Raising a lower bound for paired electrons, a few operators at a time: 8 electrons in 6 orbitals of hydrazoic acid with its N2–N3 bond stretched to 2.10 Å

Hydrazoic acid (HN₃, SMILES N=[N+]=[N-], with its heavy atoms numbered from the left), with its N2–N3 bond stretched from 1.12 to 2.10 Å. It lies in the xy plane. Bond lengths in Å: N1–N2 1.19. We keep 8 electrons in 6 localized RHF/def2-SVP orbitals, and freeze the other 14. Filled in the mean field: 1 = sp(N2), 2 = s(N3), 3 = pz(N3), 4 = πz(N1–N2). Empty: 5 = πz*(N1–N2), 6 = p(N3).

We keep only the states in which every orbital is empty or holds a pair (seniority zero), so that each orbital is a pseudospin. Let b_p remove the pair from orbital p, and n_p = b_p†b_p. Operators on different orbitals commute, b_p b_p = 0 and b_p b_p† = 1 − n_p. Then H = Σ ε_p n_p + Σ_(p<q) [V_pq n_p n_q + K_pq (b_p†b_q + b_q†b_p)], where ε is the energy of a pair, V the repulsion of two pairs and K the exchange integral. It is defined by these rounded values, in millihartree, and any others are zero.
ε1 = −6396, ε2 = −6770, ε3 = −5786, ε4 = −5030, ε5 = −4612, ε6 = −5982
V12 = 1165, V13 = 1154, V14 = 1740, V15 = 1963, V16 = 1286, V23 = 2354, V24 = 766, V25 = 837, V26 = 2433, V34 = 770, V35 = 833, V36 = 2453, V45 = 1869, V46 = 844, V56 = 933
K12 = 5, K13 = 2, K14 = 37, K15 = 67, K16 = 31, K23 = 135, K25 = 1, K26 = 134, K34 = 1, K35 = 6, K36 = 35, K45 = 173, K46 = 1, K56 = 3

E₀ is the lowest energy of this H for 4 pairs. Leaving out states can only raise the energy, so a lower bound for this H is not one for the whole active space. ⟨H⟩ is linear in the moments, the expectation values of normal-ordered products. As H is real, we can take the state to be real, so that a product and its adjoint have the same moment. Minimizing ⟨H⟩ over all values of the moments that meet a chosen set of necessary conditions is a semidefinite program, and gives a lower bound (the moment or sum-of-squares hierarchy, or bootstrap).

The conditions that we impose are:
- Products of occupations have the moments of some probability distribution over determinants with 4 pairs. Any other moment has the box bounds ±0.5.
- The square O†O has ⟨O†O⟩ ≥ 0 for every real combination O of the operators in a chosen basis, so that their moment matrix ⟨A†B⟩ is positive semidefinite. The basis can hold products of b, b† and n on up to two orbitals. The matrix has a block for each change in the number of pairs: b (with nb), b† (with nb†), b†b (with 1, n and nn), bb and b†b†. A moment enters the program when it first appears in H or in a condition, so a larger basis can bring new unknowns. So we test a candidate on the known part of its matrix, leaving out the operators whose products with it are new moments.

This H is small enough to diagonalize, so we do that first. To make a trial state, we take the main kets of the exact lowest state, and optimize and round their amplitudes. This trial state, which we don't normalize, gives an upper bound. Its kets list the orbitals that hold a pair.
ψ = 100|1 2 3 4⟩ − 21|1 2 3 5⟩ − 19|1 2 4 6⟩ − 10|1 3 4 6⟩ − 4|2 3 4 5⟩ + 4|1 2 5 6⟩ + 2|1 3 5 6⟩ − |2 3 4 6⟩
Its energy is U ≈ −16092.540, and its correlation energy, counted from its first ket, is 60. The orbitals hold 2.00, 1.98, 1.93, 1.92, 0.09 and 0.09 electrons, each rounded separately. By the gap we mean U minus the lower bound, and by a gain or loss a rise or fall of the lower bound. We also use E₀ to judge our progress and decide when to stop.

We start with an empty basis. The bound is then −16664.

At each step we look for single operators or small groups that would rule out the current minimizer, and shortlist them, mainly by cheap estimates that use ψ. We try each candidate by solving again, and keep the one that raises the bound most per operator. Those that we show or work through are picked afterwards: the winner, and a sample that favours large gains and violations. Choices are made before rounding, and ties or very near ties are broken arbitrarily. Gains, losses and computed bounds follow from the rounded gaps, so a very small gain or loss shows as zero. Moments, matrix entries, weights and other diagnostics are each rounded from unrounded values, so they can disagree in the last digits, or show as zero when small. Numbers are computed in floating point unless they are called proved. Proved bounds are rounded outwards, and the windows between them come from the printed numbers, as do percentages. By the minimizer we mean the optimal moments, taken near their analytic centre if they aren't unique.

The dual solution is a certificate: it writes ⟨H⟩ as the bound plus nonnegative terms, such as weighted squares. A term's slack is its value in ψ, so the slacks add up to the gap and show where the bound, or ψ, falls short. In a tight certificate, an operator's square can therefore have a large weight only if the operator nearly annihilates ψ. A certificate's split into squares isn't unique, so squares that we quote in different places can come from different splits. In tables, O combines the new operators, and perhaps some already in the basis, so that its square has a negative average at the minimizer.

Step 1. The gap is 571. We try 12 candidates, and show 7.
Terms with most slack, taking at most one from each block: 270(0.5 + ⟨b2†b3⟩) has 140; 268(0.5 + ⟨b2†b6⟩) has 108; 346(0.5 + ⟨b4†b5⟩) has 104.
The off-diagonal moments that lower the minimizer's energy most, relative to ψ, are ⟨b2†b3⟩ = −0.5 (0.02 in ψ; coefficient 270 in ⟨H⟩, counting every term with this moment), ⟨b2†b6⟩ = −0.5 (−0.10 in ψ; coefficient 268 in ⟨H⟩) and ⟨b4†b5⟩ = −0.5 (−0.20 in ψ; coefficient 346 in ⟨H⟩).
add | O | ⟨O†O⟩ | in ψ | gain
1, b2†b6, b3†b2 | b2†b6 + b3†b2 + 0.7 | −0.91 | 0.43 | 156
b2, b3, b6 | b6 + 0.5 b2 + 0.5 b3 | −0.75 | 0.27 | 68
b1†, b2†, b3† | b1† + b2† + b3† | −3.0 | 0.09 | 142
b1†, b3†, b4† | b1† + b3† + b4† | −3.0 | 0.10 | 40
b2†, b3†, b6† | b2† + b3† + 0.6 b6† | −1.8 | 0.09 | 283
b3†, n3b2† | b3† + n3b2† | −1.0 | 0.08 | 135
n1b2†, n2b1† | n1b2† + n2b1† | −1.0 | 0.01 | 5
We keep b2†, b3† and b6†. To see why b2† and b6† go together, note that b2†|1 3 4 6⟩ = b6†|1 2 3 4⟩. These kets have amplitudes −10 and 100 in ψ, so they cancel in b2† + 0.1 b6†. Its square averages to 0.00002 in ψ, against 0.010 for b2† alone. The new certificate has b6† in the square of b2† + 0.26 b3† + 0.15 b6†, with weight 898, and its cross terms with b6† supply all of the coefficient 268 of ⟨b2†b6⟩ in ⟨H⟩.

Step 2. The gap is 287.5. We try 17 candidates, and show 11.
(a) The minimizer has ⟨b4†b5⟩ = −0.5 (−0.20 in ψ; coefficient 346 in ⟨H⟩), ⟨n4⟩ = 1 and ⟨n5⟩ = 0. For O = b5 + 0.4 b4,
⟨O†O⟩ = ⟨n5⟩ + 0.16⟨n4⟩ + 0.8⟨b4†b5⟩ = 0.00 + 0.16 − 0.40 = −0.24, against 0.036 in ψ.
Adding b4 and b5 would constrain ⟨b4†b5⟩, whose box-bound term has slack 104. They gain 136.2.
(b) The minimizer has ⟨n4n5⟩ = 0. For O = b4†b5 + 0.4 n4,
⟨O†O⟩ = [⟨n5⟩ − ⟨n4n5⟩] + 0.16⟨n4⟩ + 0.8⟨b4†b5⟩ = 0.00 + 0.16 − 0.40 = −0.24, against 0.035 in ψ.
Adding n4 and b4†b5 would constrain ⟨b4†b5⟩, whose box-bound term has slack 104. They gain 136.2.
(c) The minimizer has ⟨b1†b5⟩ = −0.5 (−0.04 in ψ; coefficient 134 in ⟨H⟩), ⟨b1†b4⟩ = −0.5 (0.01 in ψ; coefficient 74 in ⟨H⟩) and ⟨n1⟩ = 1. For O = b5 + 0.5 b1 + 0.5 b4,
⟨O†O⟩ = ⟨n5⟩ + 0.25⟨n1⟩ + 0.25⟨n4⟩ + ⟨b1†b5⟩ + ⟨b4†b5⟩ + 0.5⟨b1†b4⟩ = 0.00 + 0.25 + 0.25 − 0.50 − 0.50 − 0.25 = −0.75, against 0.30 in ψ.
Adding b1, b4 and b5 would constrain ⟨b4†b5⟩, ⟨b1†b5⟩ and ⟨b1†b4⟩, whose box-bound terms have slack 104 + 62 + 38 = 204. They gain 211.9.
Gains from other candidates: b1† → 37.3; b1†, b4† and b5† → 286.4; b4† → 2.0; n6b1† → 30.3; n2b5† → 0.9; n3b5† → 4.5; n4b5† and n5b4† → 136.2; n6b5† → 1.7.
We keep b1†, b4† and b5†. Note that b4†|1 2 3 5⟩ = b5†|1 2 3 4⟩. These kets have amplitudes −21 and 100 in ψ, so they cancel in b4† + 0.21 b5†. Its square averages to less than 0.00001 in ψ, against 0.042 for b4† alone. The new certificate has b5† in the square of b4† + 0.39 b1† + 0.23 b5† + 0.03 b3† + …, with weight 752, and its cross terms with b5† supply all of the coefficient 346 of ⟨b4†b5⟩ in ⟨H⟩.

If a square averages to −v at the minimizer, forcing it up to zero should raise the bound by about kv²/2, where k is its stiffness. A new operator often gains more than that, since it allows other squares too. One extra solve gives the stiffness of every square: 1/k = gᵀ(∇²Φ)⁻¹g, where g is the gradient of that average with respect to the independent moments, and Φ = −μ Σ log det is the interior-point solver's barrier, summed over the blocks and scalar inequalities, at the central path's point with μ = gap/200. These estimates can be a poor guide, so we leave them out at steps where box bounds account for much of the gap, and out of a step's table, or its set of worked examples, if that has an estimate far above the gap.

Step 3. The gap is 1.088. We try 12 candidates, and show 9.
The minimizer has ⟨b5†b6⟩ = −0.5 (0.00 in ψ; coefficient 6 in ⟨H⟩), ⟨n5⟩ = 0.04, ⟨n6⟩ = 0.04 and ⟨n5n6⟩ = 0.00. For O = b6†b5 + n6,
⟨O†O⟩ = [⟨n5⟩ − ⟨n5n6⟩] + ⟨n6⟩ + 2⟨b5†b6⟩ = 0.04 + 0.04 − 1.00 = −0.92, against 0.087 in ψ.
Adding b6†b5 and n6 would give the enlarged matrix the lowest eigenvalue −0.46, whose eigenvector's square has stiffness 11, which suggests a gain of 1.2, except that a gain can't exceed the gap. They gain 0.122.
Other candidates:
add | lowest eigenvector of the enlarged matrix | eigenvalue −v | eigenvector's square in ψ | k | kv²/2 | gain
1, b6†b5, n6 | 0.7 b6†b5 + 0.6 n6 + 0.2 | −0.53 | 0.10 | 7.0 | 1.0 | 0.122
n5, b5†b6 | 0.7 b5†b6 + 0.7 n5 | −0.46 | 0.043 | 11 | 1.2 | 0.122
b5, b6 | 0.7 b6 + 0.7 b5 | −0.46 | 0.044 | 11 | 1.2 | 0.121
n5b2† | n5b2† + 0.3 b2† − 0.07 b5† | −0.0040 | 0.0060 | 7600 | 0.061 | 0.038
n6b4† | n6b4† + 0.2 b4† − 0.1 b6† | −0.014 | 0.021 | 2100 | 0.21 | 0.112
n5b6† | 0.9 n5b6† + 0.4 b5† + 0.2 b6† | −0.20 | 0.26 | 13 | 0.26 | 0.080
n5b6†, n6b5† | 0.7 n6b5† + 0.7 n5b6† + 0.3 b5† + 0.3 b6† | −0.65 | 0.21 | 3.9 | 0.82 | 0.122
n6b5† | 0.9 n6b5† + 0.4 b6† + 0.2 b5† | −0.21 | 0.26 | 13 | 0.29 | 0.079
We keep n6b4†.

Step 4. The gap is 0.976. We try 14 candidates, and show 8.
Terms with most slack: the square of b1† + 0.21 b3† + 0.07 b5† + 0.07 b6† + … with weight 748 has 0.62.
The minimizer has ⟨n3⟩ = 0.9625, ⟨n1n3⟩ = 0.9625 and ⟨b1†b3⟩ = 0.0054. For O = n3b1† − 0.1 b3†,
⟨O†O⟩ = [⟨n3⟩ − ⟨n1n3⟩] + 0.01[1 − ⟨n3⟩] − 0.2⟨b1†b3⟩ = 0.00000 + 0.00038 − 0.00108 = −0.00070, against 0.0016 in ψ.
Adding n3b1† would bring in 5 new moments, and give eigenvalue −0.0010 and stiffness 10000, so we expect 0.005. It gains 0.005.
Other candidates:
add | eigenvector | −v | in ψ | k | kv²/2 | gain
b6†b5, n6 | 0.7 b6†b5 + 0.7 n6 | −0.12 | 0.043 | 2.0 | 0.014 | 0.012
b3, b5, b6 | 0.7 b6 + 0.7 b5 + 0.1 b3 | −0.14 | 0.025 | 2.3 | 0.023 | 0.019
n6b1† | 0.8 b1† − 0.5 n6b1† − 0.2 b4† + … | −0.0012 | 0.00014 | 390000 | 0.28 | 0.062
n6b3† | 0.8 b3† − 0.5 n6b3† − 0.2 b4† + 0.06 b6† + … | −0.0020 | 0.0022 | 45000 | 0.090 | 0.288
n5b6†, n6b5† | 0.7 n5b6† + 0.7 n6b5† + 0.09 b6† + 0.09 b5† | −0.14 | 0.069 | 1.2 | 0.012 | 0.045
n6b5† | b4† + 0.2 b5† − 0.2 n6b5† − 0.03 b6† + … | −0.00062 | 0.0026 | 4700 | 0.001 | 0.001
b1†b6†, b4†b6† | b1†b6† − 0.2 b4†b6† | −0.0019 | 0.00002 | 150000 | 0.27 | 0.062
We keep n6b3†.

Step 5. The gap is 0.688. We try 13 candidates, and show 8.
The minimizer has ⟨b5†b6⟩ = −0.28 (0.00 in ψ; coefficient 6 in ⟨H⟩), ⟨n6⟩ = 0.041 and ⟨n5n6⟩ = 0.005. For O = n6b5† + 0.3 b6†,
⟨O†O⟩ = [⟨n6⟩ − ⟨n5n6⟩] + 0.09[1 − ⟨n6⟩] + 0.6⟨b5†b6⟩ = 0.036 + 0.086 − 0.168 = −0.046, against 0.13 in ψ.
Adding n6b5† would bring in the new moments ⟨n6b1†b5⟩ and ⟨n6b2†b5⟩, and give eigenvalue −0.045 and stiffness 3.3, so we expect 0.003. It gains 0.003. The new minimizer satisfies this square mainly by moving ⟨b5†b6⟩ from −0.278 to −0.194.
Other candidates:
add | eigenvector | −v | in ψ | k | kv²/2 | gain
b3†b5, n3n6 | 0.7 b3†b5 − 0.7 n3n6 | −0.045 | 0.0052 | 44 | 0.045 | 0.031
n6b3, n6b5 | 0.7 n6b5 − 0.7 n6b3 | −0.043 | 0.0056 | 51 | 0.047 | 0.031
n6b1† | 0.8 b1† − 0.5 n6b1† − 0.2 b4† + … | −0.0011 | 0.00019 | 410000 | 0.25 | 0.058
n5b3† | n5b3† + 0.2 n6b3† − 0.2 b3† − 0.05 b5† | −0.00040 | 0.0037 | 3000 | <0.001 | 0.014
n4b6† | n6b4† − 0.06 n4b6† + … | −0.00014 | 0.0054 | 28000 | <0.001 | 0.001
n5b6†, n6b5† | 0.7 n6b5† + 0.7 n5b6† + 0.2 b5† + 0.2 b6† | −0.30 | 0.11 | 0.55 | 0.025 | 0.045
b1†b6†, b4†b6† | b1†b6† − 0.2 b4†b6† | −0.0018 | 0.00002 | 160000 | 0.26 | 0.058
We keep n6b1†. The new certificate has n6b1† in the square of n6b1† − 0.51 b1† − 0.22 n6b4† + 0.011 b6† + …, with weight 2347, and its cross terms with n6b1† supply 51 of the coefficient 62 of ⟨b1†b6⟩ in ⟨H⟩.

Step 6. The gap is 0.630. We try 13 candidates, and show 7.
Terms with most slack: the square of n6b1† + 0.31 b4† − 0.28 n6b4† + 0.13 b1† + … with weight 809 has 0.45.
(a) The minimizer has ⟨b5†b6⟩ = −0.33 (0.00 in ψ; coefficient 6 in ⟨H⟩), ⟨n6⟩ = 0.040 and ⟨n5n6⟩ = 0.00. For O = n6b5† + 0.3 b6†,
⟨O†O⟩ = [⟨n6⟩ − ⟨n5n6⟩] + 0.09[1 − ⟨n6⟩] + 0.6⟨b5†b6⟩ = 0.040 + 0.086 − 0.198 = −0.072, against 0.13 in ψ.
Adding n6b5† would bring in the new moment ⟨n6b2†b5⟩, and give eigenvalue −0.076 and stiffness 2.4, so we expect 0.007. It gains 0.007.
(b) The minimizer has ⟨n5⟩ = 0.04. For O = b5 + b6,
⟨O†O⟩ = ⟨n5⟩ + ⟨n6⟩ + 2⟨b5†b6⟩ = 0.04 + 0.04 − 0.66 = −0.58, against 0.088 in ψ.
Adding b5 and b6 would give eigenvalue −0.28 and stiffness 1.2, so we expect 0.047. They gain 0.032.
(c) The minimizer has ⟨n5⟩ = 0.044. For O = n5b6† + 0.3 b5†,
⟨O†O⟩ = [⟨n5⟩ − ⟨n5n6⟩] + 0.09[1 − ⟨n5⟩] + 0.6⟨b5†b6⟩ = 0.044 + 0.086 − 0.198 = −0.068, against 0.13 in ψ.
Adding n5b6† would bring in 4 new moments, and give eigenvalue −0.069 and stiffness 2.7, so we expect 0.006. It gains 0.042.
Gains from other candidates: b3†b5 and n3n6 → 0.041; n6b3 and n6b5 → 0.041; n5b6† and n6b5† → 0.049; b3b6 and b5b6 → 0.041.
We keep n5b6†.

Step 7. The gap is 0.588. We try 13 candidates, and show 9.
(a) The minimizer has ⟨n3n5⟩ = 0.0442 (0.0421 in ψ), ⟨n5⟩ = 0.0447, ⟨n5n6⟩ = 0.001 and ⟨n5b3†b6⟩ = −0.0079. For O = n5b3† + 0.2 n5b6†,
⟨O†O⟩ = [⟨n5⟩ − ⟨n3n5⟩] + 0.04[⟨n5⟩ − ⟨n5n6⟩] + 0.4⟨n5b3†b6⟩ = 0.00050 + 0.00175 − 0.00316 = −0.00091, against 0.000062 in ψ.
Adding n5b3† would bring in 5 new moments, and give eigenvalue −0.0017 and stiffness 2800, so we expect 0.004. It gains 0.005.
(b) The minimizer has ⟨n1n6⟩ = 0.0461 (0.0440 in ψ) and ⟨n1n5n6⟩ = 0.0002 (0.0018 in ψ). For A = b1†, B = n5b1†, C = n6b1† and D = b6†,
⟨A†A⟩ = 1 − ⟨n1⟩ = 0.0025
⟨A†B⟩ = ⟨n5⟩ − ⟨n1n5⟩ = 0.00247, ⟨B†B⟩ = ⟨n5⟩ − ⟨n1n5⟩ = 0.0025
⟨A†C⟩ = ⟨n6⟩ − ⟨n1n6⟩ = 0.00051, ⟨B†C⟩ = ⟨n5n6⟩ − ⟨n1n5n6⟩ = 0.00051, ⟨C†C⟩ = ⟨n6⟩ − ⟨n1n6⟩ = 0.0005
⟨A†D⟩ = ⟨b1†b6⟩ = −0.022, ⟨B†D⟩ = ⟨n5b1†b6⟩ = 0.000, ⟨C†D⟩ = ⟨b1†b6⟩ = −0.022, ⟨D†D⟩ = 1 − ⟨n6⟩ = 0.95
So O = A − B + C + 0.05D has ⟨O†O⟩ = −0.0015, against 0.00093 in ψ.
Adding n5b1† would bring in 5 new moments, and give eigenvalue −0.00051 and stiffness 1200000, so we expect 0.16. It gains 0.256.
Gains from other candidates: b6†b1, b6†b4 and b6†b5 → 0.005; n3b1† → 0.003; n5b2† → 0.000; n5b4† and n6b5† → 0.007; n6b5† → 0.007; b1b6, b2b6 and b3b6 → 0.019; b1†b5† and b5†b6† → 0.256.
We keep n5b1†.

With 11 operators added, the bound is −16092.872 and the gap is 0.332. We stop here, because little is left to gain in this way.

Gains from completing one block: b†b → 0.064; b → 0.063; b† → 0.057; bb → 0.016; b†b† → 0.026.
Putting every allowed operator into the basis would leave a gap of 0.268.

For a proof in whole numbers, we take the conditions that we chose, and leave out operators or split blocks wherever that loses little. We then search for whole numbers near their sum-of-squares certificate for 10⟨H⟩, by lattice reduction and simulated annealing. Each Gram matrix Z below is given by its lower triangle. It is positive semidefinite, since in Gaussian elimination every pivot is positive, and so Σ Z_AB ⟨A†B⟩ ≥ 0.

n5b1†: 22827
b1†: −15472 21139
n6b1†: −298 −9684 18668
n6b3†: 0 96 −144 13965
b3†: 0 20 48 −13035 13197
b2†: 0 50 0 0 1350 11014
b4†: 0 370 2122 246 10 0 8139
n6b4†: 0 2182 −4304 −482 236 0 −464 1113
b5†: 352 318 0 0 60 10 1730 0 395
b6†: −226 188 122 203 147 1340 95 −85 19 205
n5b6†: 498 −272 0 −54 54 0 0 0 11 −4 13
Pivots: 22827, 10652, 9489, 13964, 1029, 9244, 7418, 35, 0.10, 0.12, 0.46

Subtract the averages of all these from 10⟨H⟩. For example, these coefficients of 10⟨H⟩ split as follows:
⟨b1†b5⟩: 1340 = 1340 (b†)
⟨b2†b3⟩: 2700 = 2700 (b†)
⟨b2†b6⟩: 2680 = 2680 (b†)
⟨b3†b6⟩: 700 = 700 (b†)
⟨b4†b5⟩: 3460 = 3460 (b†)
The part of the remainder that has only occupations is −54089 − 42821⟨n1⟩ − 56686⟨n2⟩ − 44663⟨n3⟩ − 42161⟨n4⟩ − 37613⟨n5⟩ − 46995⟨n6⟩ + 11650⟨n1n2⟩ + 11540⟨n1n3⟩ + 17400⟨n1n4⟩ + 11513⟨n1n5⟩ + 12160⟨n1n6⟩ + 23540⟨n2n3⟩ + 7660⟨n2n4⟩ + 8370⟨n2n5⟩ + 24330⟨n2n6⟩ + 7700⟨n3n4⟩ + 8330⟨n3n5⟩ + 12425⟨n3n6⟩ + 18690⟨n4n5⟩ + 8625⟨n4n6⟩ + 9931⟨n5n6⟩ − 596⟨n1n5n6⟩.
Its lowest values on determinants are −160930 on n1n2n3n4, −160929 on n1n2n3n5, −160927 on n1n2n4n6, −160922 on n2n3n4n5, −160879 on n1n3n4n6 and −160878 on n1n3n5n6.
Every other moment cancels.
So E₀ ≥ −160930/10. The computed bound was −16092.872, so this shorter proof gives up 0.128.

With the trial state, we have proved −16093.000 ≤ E₀ ≤ −16092.539, a window of 0.461, or 0.77% of ψ's correlation energy. Our earlier diagonalization gave E₀ ≈ −16092.808, so the lower bound is off by 0.192 and the upper by 0.269.